Thermal correlation of the spin-½ Heisenberg ferromagnet in a field on the square lattice with two types of bond at T = 10

The infinite square lattice has a site at each integer (x,y). Sites that differ by (1,0) share a bond of type 1, and those that differ by (0,1) share a bond of type 2. Each site has Pauli matrices σ = (X, Y, Z), and H is the sum of −σᵢ·σⱼ over bonds of type 1, −(1/4) σᵢ·σⱼ over bonds of type 2 and −4 Zᵢ over sites. Bound ⟨Z₁Z₂⟩, where spin 1 is on the site at (0,0) and spin 2 is on the site at (1,0), in any equilibrium state at temperature T = 10 that has all of H's symmetries.

Bounds are rounded outwards (lower ones down, upper ones up), unless marked "about". Gaps come from the printed numbers.

In equilibrium no local operator a can lower the free energy, which gives the energy–entropy balance ⟨a†[H,a]⟩/T ≥ ⟨a†a⟩ ln(⟨a†a⟩/⟨aa†⟩). The right side is convex, and so at least its tangent (1 + t)⟨a†a⟩ − c⟨aa†⟩ whenever c ≥ eᵗ.

Number the nearby sites 3 = (−1,0), 4 = (0,1), 5 = (0,−1), 6 = (2,0), 7 = (1,1), 8 = (1,−1). Then [H, X₁] = 2iZ₁Y₂ + 2iZ₁Y₃ − 2iY₁Z₂ − 2iY₁Z₃ + (1/2)iZ₁Y₄ + (1/2)iZ₁Y₅ − (1/2)iY₁Z₄ − (1/2)iY₁Z₅ − 8iY₁ and [H, Z₁] = 2iY₁X₂ + 2iY₁X₃ − 2iX₁Y₂ − 2iX₁Y₃ + (1/2)iY₁X₄ + (1/2)iY₁X₅ − (1/2)iX₁Y₄ − (1/2)iX₁Y₅, and so on. Symmetry, with complex conjugation, reduces the averages needed below to m₁ = ⟨Z₁Z₂⟩, m₂ = ⟨Z₁⟩, m₃ = ⟨X₁X₂⟩, m₄ = ⟨X₁X₄⟩, m₅ = ⟨Z₁Z₄⟩, m₆ = ⟨Z₁Z₂Z₃⟩, m₇ = ⟨Z₁Z₂Z₄⟩, m₈ = ⟨Z₂Z₃⟩, m₉ = ⟨Z₂Z₄⟩, m₁₀ = ⟨X₂X₃⟩, m₁₁ = ⟨X₂X₄⟩, m₁₂ = ⟨X₁X₂Z₃⟩ and m₁₃ = ⟨X₁Z₂X₄⟩. Each inequality is scaled to whole numbers.

For a lower bound:
a = X₂ + iY₂ + Z₁X₂ + iZ₁Y₂ has ⟨a†a⟩ = 4 − 4m₁, ⟨aa†⟩ = 4 + 4m₁ + 8m₂ and ⟨a†[H,a]⟩ = −40 + 48m₁ − 12m₂ + 32m₃ + 8m₄ + 4m₅ + 8m₆ + 4m₇ − 8m₈ − 4m₉, and with t = −1/2, c = 5/8 gives −35 + 93m₁ + 38m₂ + 32m₃ + 8m₄ + 4m₅ + 8m₆ + 4m₇ − 8m₈ − 4m₉ ≥ 0.
a = Z₂ + iX₁Y₂ − iY₁X₂ − Z₁ has ⟨a†a⟩ = 4 − 4m₁ + 8m₃, ⟨aa†⟩ = 4 − 4m₁ − 8m₃ and ⟨a†[H,a]⟩ = 16 − 8m₁ + 48m₃ + 8m₄ + 4m₅ − 8m₈ − 4m₉ + 16m₁₀ + 8m₁₁, and with t = 1, c = 11/4 gives 23 − 19m₁ − 166m₃ + 4m₄ + 2m₅ − 4m₈ − 2m₉ + 8m₁₀ + 4m₁₁ ≥ 0.
a = X₂ − iY₂ − Z₁X₂ + iZ₁Y₂ has ⟨a†a⟩ = 4 − 4m₁, ⟨aa†⟩ = 4 + 4m₁ − 8m₂ and ⟨a†[H,a]⟩ = 24 − 16m₁ + 12m₂ + 32m₃ + 8m₄ + 4m₅ − 8m₆ − 4m₇ − 8m₈ − 4m₉, and with t = 1, c = 11/4 gives 27 + 87m₁ − 104m₂ + 16m₃ + 4m₄ + 2m₅ − 4m₆ − 2m₇ − 4m₈ − 2m₉ ≥ 0.
a = X₁X₂ + iX₁Y₂ + iY₁X₂ − Y₁Y₂ has ⟨a†a⟩ = 4 + 4m₁ − 8m₂, ⟨aa†⟩ = 4 + 4m₁ + 8m₂ and ⟨a†[H,a]⟩ = −64 − 48m₁ + 104m₂ + 16m₃ + 8m₄ + 8m₅ − 16m₆ − 8m₇ + 16m₈ + 8m₉ − 16m₁₂ − 8m₁₃, and with t = −2, c = 1/7 gives −16 − 2m₁ + 31m₂ + 14m₃ + 7m₄ + 7m₅ − 14m₆ − 7m₇ + 14m₈ + 7m₉ − 14m₁₂ − 7m₁₃ ≥ 0.
The positive operator (1 − X₁X₄)(1 − Y₁Y₄) gives 1 − 2m₄ − m₅ ≥ 0.
Added with weights 18, 5, 9, 8, 124, these make −276 + 2346m₁ − 4m₂ + 2m₃ + 8m₄ + 32m₅ − 4m₆ − 2m₇ − 88m₈ − 44m₉ + 40m₁₀ + 20m₁₁ − 112m₁₂ − 56m₁₃ ≥ 0. As no m exceeds 1 in size, m₁ ≥ −4/69, about −0.058.

For an upper bound:
a = X₂ + iY₂ − Z₁X₂ − iZ₁Y₂ has ⟨a†a⟩ = 4 + 4m₁ − 8m₂, ⟨aa†⟩ = 4 − 4m₁ and ⟨a†[H,a]⟩ = −24 − 16m₁ + 36m₂ + 16m₃ + 8m₄ + 4m₅ − 8m₆ − 4m₇ + 8m₈ + 4m₉ − 16m₁₂ − 8m₁₃, and with t = −1/8, c = 23/26 gives −307 − 1123m₁ + 1378m₂ + 208m₃ + 104m₄ + 52m₅ − 104m₆ − 52m₇ + 104m₈ + 52m₉ − 208m₁₂ − 104m₁₃ ≥ 0.
a = Z₂ + iX₁Y₂ − iY₁X₂ − Z₁ has ⟨a†a⟩ = 4 − 4m₁ + 8m₃, ⟨aa†⟩ = 4 − 4m₁ − 8m₃ and ⟨a†[H,a]⟩ = 16 − 8m₁ + 48m₃ + 8m₄ + 4m₅ − 8m₈ − 4m₉ + 16m₁₀ + 8m₁₁, and with t = 1/2, c = 5/3 gives 17 − 11m₁ − 154m₃ + 6m₄ + 3m₅ − 6m₈ − 3m₉ + 12m₁₀ + 6m₁₁ ≥ 0.
a = X₂ − iY₂ + Z₁X₂ − iZ₁Y₂ has ⟨a†a⟩ = 4 + 4m₁ + 8m₂, ⟨aa†⟩ = 4 − 4m₁ and ⟨a†[H,a]⟩ = 40 + 48m₁ + 92m₂ + 16m₃ + 8m₄ + 4m₅ + 8m₆ + 4m₇ + 8m₈ + 4m₉ + 16m₁₂ + 8m₁₃, and with t = 3/2, c = 9/2 gives 30 − 58m₁ − 27m₂ + 4m₃ + 2m₄ + m₅ + 2m₆ + m₇ + 2m₈ + m₉ + 4m₁₂ + 2m₁₃ ≥ 0.
The positive operator (1 − X₁X₄)(1 − Y₁Y₄) gives 1 − 2m₄ − m₅ ≥ 0.
Added with weights 2, 5, 100, 217, these make 2688 − 8101m₁ + 56m₂ + 46m₃ + 4m₄ + 2m₅ − 8m₆ − 4m₇ + 378m₈ + 189m₉ + 60m₁₀ + 30m₁₁ − 16m₁₂ − 8m₁₃ ≥ 0. As no m exceeds 1 in size, m₁ ≤ 3489/8101, about 0.431.

Imposing this for every a on k connected sites, at 12 equally spaced t up to ±1.1, with stationarity and positive density matrices on k + 1 sites, is a semidefinite program. Gaps are relative to the last interval's midpoint, 0.270.
k | shapes of k sites | unknown averages | m₁ ≥ | m₁ ≤ | gap | time
1 | 1 | 5 | −0.328 | 1.000 | 492% | 0.07 s
2 | 2 | 21 | 0.205 | 0.321 | 43% | 0.3 s
3 | 3 | 141 | 0.244 | 0.296 | 19% | 7 s

At k = 3, the range is [−1.000, 1.000] without the balance inequalities, [0.235, 1.000] with only the negative t, [0.120, 0.301] with only the positive t, and [0.240, 0.303] with four t up to ±0.9. Leaving out stationarity changes neither end by as much as 0.001. At other temperatures, with the t spaced to suit, it is [0.033, 0.037] at T = 40, [0.085, 0.100] at T = 20, [0.623, 0.717] at T = 5 and [0.937, 0.971] at T = 5/2.